Cluster expansion of a lattice gas on the pyrochlore lattice: how to share the energy among clusters

The infinite pyrochlore lattice has sites (0,0,0), (1,1,0), (1,0,1), (0,1,1), repeated with periods (2,2,0), (2,0,2) and (0,2,2), with metric R² = x² + y² + z². Each site has an occupation n = 0 or 1, and H = Σ V nᵢnⱼ + Σ W nᵢnⱼnₖ − Σ μ nᵢ, counting each pair once, with couplings labelled by symmetry class. W₁ acts on every image of the equilateral triangle (0,0,0), (1,1,0), (1,0,1) (2 per site). W₂ acts on every image of the triangle (−1,−1,0), (0,0,0), (1,0,1) (6 per site).

class | R² | example | pairs per site
1 | 2 | (0,0,0) to (1,1,0) | 3
2 | 6 | (0,0,0) to (2,−1,1) | 6
3 | 8 | (0,0,0) to (−2,2,0), no site at its midpoint | 3

Bound the ground-state energy per site, E₀, for (V₁, V₂, V₃, W₁, W₂, μ) = (6, 1, 1, −3, −1, 20), (8, 2, 3, −2, −1, 35) and (6, 5, 2, 1, −2, 46).

With spatial averages θ = ⟨n⟩, P = ⟨nᵢnⱼ⟩ and T = ⟨nᵢnⱼnₖ⟩, the energy per site is E = 3V₁P₁ + 6V₂P₂ + 3V₃P₃ + 2W₁T₁ + 6W₂T₂ − μθ. If a cluster's energy ε averages to E over its symmetry images, then E₀ ≥ min ε. Equal shares divide each coefficient by the number of such terms in the cluster. Optimized shares, from a linear program, move weight between terms that are congruent under the lattice's symmetries. Consistent marginals also allow differences of congruent products that are not in H, which average to zero too. Every bound is checked exactly on all states. The clusters need not be nested, and a site's letter also stands for its value.

sites | cluster | terms in θ, P₁, P₂, P₃, T₁, T₂ | states up to symmetry
6 | a (1,1,0), b (2,2,0), c (1,0,1), d (0,1,1), e (2,0,2), f (0,2,2) | 6, 6, 6, 3, 1, 6 | 20
7 | a (0,0,0), b (1,1,0), c (2,2,0), d (1,0,1), e (0,1,1), f (2,0,2), g (0,2,2) | 7, 9, 6, 3, 4, 6 | 40
8 | a (2,1,−1), b (0,0,0), c (1,1,0), d (2,2,0), e (2,−1,1), f (1,0,1), g (0,1,1), k (2,0,2) | 8, 12, 8, 2, 6, 8 | 84
12 | a (1,1,0), b (2,2,0), c (1,0,1), d (0,1,1), e (3,2,1), f (2,3,1), g (2,0,2), k (3,1,2), l (0,2,2), m (1,3,2), o (2,1,3), p (1,2,3) | 12, 18, 24, 12, 4, 24 | 218
13 | a (0,−2,−2), b (−2,0,−2), c (0,−1,−1), d (−1,0,−1), e (−2,−2,0), f (−1,−1,0), g (0,0,0), k (1,1,0), l (2,2,0), m (1,0,1), o (0,1,1), p (2,0,2), r (0,2,2) | 13, 18, 18, 6, 8, 18 | 860

The 7-site cluster can be checked by hand. The table below lists its states up to symmetry, with their sums of the terms in θ, P₁, P₂, P₃, T₁, T₂, and their energies.
For (6, 1, 1, −3, −1, 20), equal shares for (θ, P₁, P₂, P₃, T₁, T₂) are (−20/7, 2, 1, 1, −3/2, −1), which gives ε₁ ≥ −59/7. Adding (11/21)(c + f + g) − (58/63)(b + d + e) + (25/21)a − (bc + df + eg) + (14/9)(bd + be + de) − (5/9)(ab + ad + ae) − (5/6)bde + (5/18)(abd + abe + ade), which averages to 0, gives ε₁′ ≥ −17/3.
For (8, 2, 3, −2, −1, 35), equal shares are (−5, 8/3, 2, 3, −1, −1), which gives ε₂ ≥ −12. Adding −(5/6)(b + d + e) + (5/2)a + (1/3)(bc + df + eg) + (1/2)(bd + be + de) − (5/6)(ab + ad + ae), which averages to 0, gives ε₂′ ≥ −19/2.
For (6, 5, 2, 1, −2, 46), equal shares are (−46/7, 2, 5, 2, 1/2, −2), which gives ε₃ ≥ −142/7. Adding −(40/273)(c + f + g) − (186/91)(b + d + e) + (46/7)a − (1/39)(bc + df + eg) + (110/39)(bd + be + de) − (109/39)(ab + ad + ae) − (85/26)bde + (85/78)(abd + abe + ade), which averages to 0, gives ε₃′ ≥ −184/13.

abcdefg | sums of its terms | 14ε₁ | 9ε₁′ | 3ε₂ | 6ε₂′ | 14ε₃ | 39ε₃′
0000000 | 0, 0, 0, 0, 0, 0 | 0 | 0 | 0 | 0 | 0 | 0
0000001 | 1, 0, 0, 0, 0, 0 | −40 | −21 | −15 | −30 | −92 | −262
0000011 | 2, 0, 0, 1, 0, 0 | −66 | −33 | −21 | −42 | −156 | −446
0000100 | 1, 0, 0, 0, 0, 0 | −40 | −34 | −15 | −35 | −92 | −336
0000101 | 2, 1, 0, 0, 0, 0 | −52 | −46 | −22 | −47 | −156 | −521
0000110 | 2, 0, 1, 0, 0, 0 | −66 | −46 | −24 | −53 | −114 | −403
0000111 | 3, 1, 1, 1, 0, 0 | −64 | −49 | −22 | −47 | −150 | −510
0001100 | 2, 1, 0, 0, 0, 0 | −52 | −36 | −22 | −51 | −156 | −484
0001101 | 3, 2, 1, 0, 0, 1 | −64 | −48 | −26 | −57 | −178 | −552
0001111 | 4, 3, 2, 1, 0, 2 | −62 | −51 | −21 | −45 | −172 | −542
0010011 | 3, 0, 0, 3, 0, 0 | −78 | −36 | −18 | −36 | −192 | −552
0010110 | 3, 0, 2, 1, 0, 0 | −78 | −49 | −24 | −53 | −108 | −392
0010111 | 4, 1, 2, 3, 0, 0 | −62 | −43 | −13 | −29 | −116 | −421
0011100 | 3, 1, 2, 0, 0, 0 | −64 | −39 | −25 | −57 | −108 | −356
0011101 | 4, 2, 3, 1, 0, 1 | −62 | −42 | −20 | −45 | −102 | −346
0011111 | 5, 3, 4, 3, 0, 2 | −46 | −36 | −6 | −15 | −68 | −258
0101100 | 3, 3, 0, 0, 1, 0 | −57 | −27 | −24 | −54 | −185 | −552
0101101 | 4, 4, 2, 0, 1, 2 | −69 | −39 | −25 | −54 | −165 | −503
0101111 | 5, 5, 4, 1, 1, 4 | −67 | −42 | −17 | −36 | −117 | −376
0111111 | 6, 6, 6, 3, 1, 6 | −51 | −36 | 0 | 0 | −41 | −171
1000000 | 1, 0, 0, 0, 0, 0 | −40 | −15 | −15 | −15 | −92 | 0
1000001 | 2, 0, 0, 0, 0, 0 | −80 | −36 | −30 | −45 | −184 | −262
1000011 | 3, 0, 0, 1, 0, 0 | −106 | −48 | −36 | −57 | −248 | −446
1000100 | 2, 1, 0, 0, 0, 0 | −52 | −36 | −22 | −39 | −156 | −367
1000101 | 3, 2, 0, 0, 0, 0 | −64 | −48 | −29 | −51 | −220 | −552
1000110 | 3, 1, 1, 0, 0, 0 | −78 | −48 | −31 | −57 | −178 | −434
1000111 | 4, 2, 1, 1, 0, 0 | −76 | −51 | −29 | −51 | −214 | −541
1001100 | 3, 3, 0, 0, 1, 0 | −57 | −36 | −24 | −50 | −185 | −484
1001101 | 4, 4, 1, 0, 1, 1 | −69 | −48 | −28 | −56 | −207 | −552
1001111 | 5, 5, 2, 1, 1, 2 | −67 | −51 | −23 | −44 | −201 | −542
1010011 | 4, 0, 0, 3, 0, 0 | −118 | −51 | −33 | −51 | −284 | −552
1010110 | 4, 1, 2, 1, 0, 0 | −90 | −51 | −31 | −57 | −172 | −423
1010111 | 5, 2, 2, 3, 0, 0 | −74 | −45 | −20 | −33 | −180 | −452
1011100 | 4, 3, 2, 0, 1, 0 | −69 | −39 | −27 | −56 | −137 | −356
1011101 | 5, 4, 3, 1, 1, 1 | −67 | −42 | −22 | −44 | −131 | −346
1011111 | 6, 5, 4, 3, 1, 2 | −51 | −36 | −8 | −14 | −97 | −258
1101100 | 4, 6, 0, 0, 4, 0 | −76 | −36 | −24 | −54 | −172 | −459
1101101 | 5, 7, 2, 0, 4, 2 | −88 | −48 | −25 | −54 | −152 | −410
1101111 | 6, 8, 4, 1, 4, 4 | −86 | −51 | −17 | −36 | −104 | −283
1111111 | 7, 9, 6, 3, 4, 6 | −70 | −45 | 0 | 0 | −28 | −78

For (6, 1, 1, −3, −1, 20), take vacancies only at (−1,1,−2), (0,−1,−1), (−2,1,−1), (2,−2,0), (3,−1,0), (0,0,0), (4,0,0), (5,1,0), (0,4,0), (1,5,0), (1,0,1), (0,1,1), (4,1,1), (−1,2,1), (−2,3,1), (1,4,1), (2,0,2), (4,2,2), (1,3,2), (3,0,3), (1,2,3), (1,1,4), (1,0,5), (0,1,5), with periods (4,4,4), (4,−4,4), (−4,4,4) (64-site cell, space group I23). Its moments (θ, P₁, P₂, P₃, T₁, T₂) are (5/8, 13/32, 3/8, 5/16, 5/16, 9/32), so E₀ ≤ −89/16. The table gives a lowest state of each cluster under equal shares, and its lower bounds. Gaps, in brackets, are relative to the ordering energy (a uniformly random configuration’s energy minus this one’s), −19/4 + 89/16 = 13/16. An entry “same” repeats the bound to its left.

sites | lowest state | equal | optimized | marginals
6 | 101101 | −22/3 (218%) | −35/6 (33%) | same
7 | 1010011 | −59/7 (353%) | −17/3 (13%) | same
8 | 01011010 | −7 (177%) | −41/7 (36%) | −23/4 (23%)
12 | 010100110110 | −25/4 (85%) | −35/6 (33%) | same
13 | 1100101010011 | −101/13 (272%) | −17/3 (13%) | −107/19 (8.5%)

So −107/19 ≤ E₀ ≤ −89/16. On 6 sites equal shares pick 101101, which, averaged over the cluster's symmetries, gives ⟨ac⟩ = 1 but ⟨ab⟩ = 1/3, although these are congruent. On 8 sites optimized shares still allow 00001101 (1/7), 00111010 (2/7), 01011001 (1/7), 01011010 (1/14), 01101111 (2/7) and 10111101 (1/14), which give ⟨acdf⟩ = 3/14 but ⟨abcf⟩ = 1/7.

For (8, 2, 3, −2, −1, 35), take particles only at (0,0,0), (1,5,0), (1,0,1), (3,2,1), (2,3,1), (0,5,1), (0,2,2), (1,3,2), with periods (2,0,2), (2,4,−2), (−2,4,2) (16-site cell, space group C2/c). Its moments are (1/2, 1/6, 1/4, 1/6, 0, 1/24), so E₀ ≤ −37/4. Gaps, in brackets, are relative to the ordering energy, −15/2 + 37/4 = 7/4.

sites | lowest state | equal | optimized | marginals
6 | 010110 | −21/2 (71%) | −29/3 (24%) | same
7 | 1000011 | −12 (157%) | −19/2 (14%) | same
8 | 01011010 | −25/2 (186%) | −221/22 (45%) | −331/33 (45%)
12 | 000110100100 | −29/3 (24%) | same | same
13 | 0110101010110 | −410/39 (72%) | −19/2 (14%) | same

So −19/2 ≤ E₀ ≤ −37/4. On 6 sites equal shares pick 010110, which gives ⟨a⟩ = 1/3 but ⟨b⟩ = 2/3.

For (6, 5, 2, 1, −2, 46), take particles only where 3x − z ≡ 0, 1, 2, 3, 4 mod 10 (20-site cell, space group C2/c). Its moments are (1/2, 4/15, 1/6, 1/5, 1/10, 2/15), so E₀ ≤ −67/5. Gaps, in brackets, are relative to the ordering energy, −43/4 + 67/5 = 53/20.

sites | lowest state | equal | optimized | marginals
6 | 010011 | −17 (136%) | −59/4 (51%) | same
7 | 1010011 | −142/7 (260%) | −184/13 (28%) | same
8 | 01011001 | −59/4 (51%) | −169/12 (26%) | −14 (23%)
12 | 001111111100 | −44/3 (48%) | −122/9 (5.9%) | −27/2 (3.8%)
13 | 1100101010011 | −244/13 (203%) | −14 (23%) | same

So −27/2 ≤ E₀ ≤ −67/5.

The linear programs for the two largest clusters took 0.08 s on 12 sites and 0.3 s on 13 sites.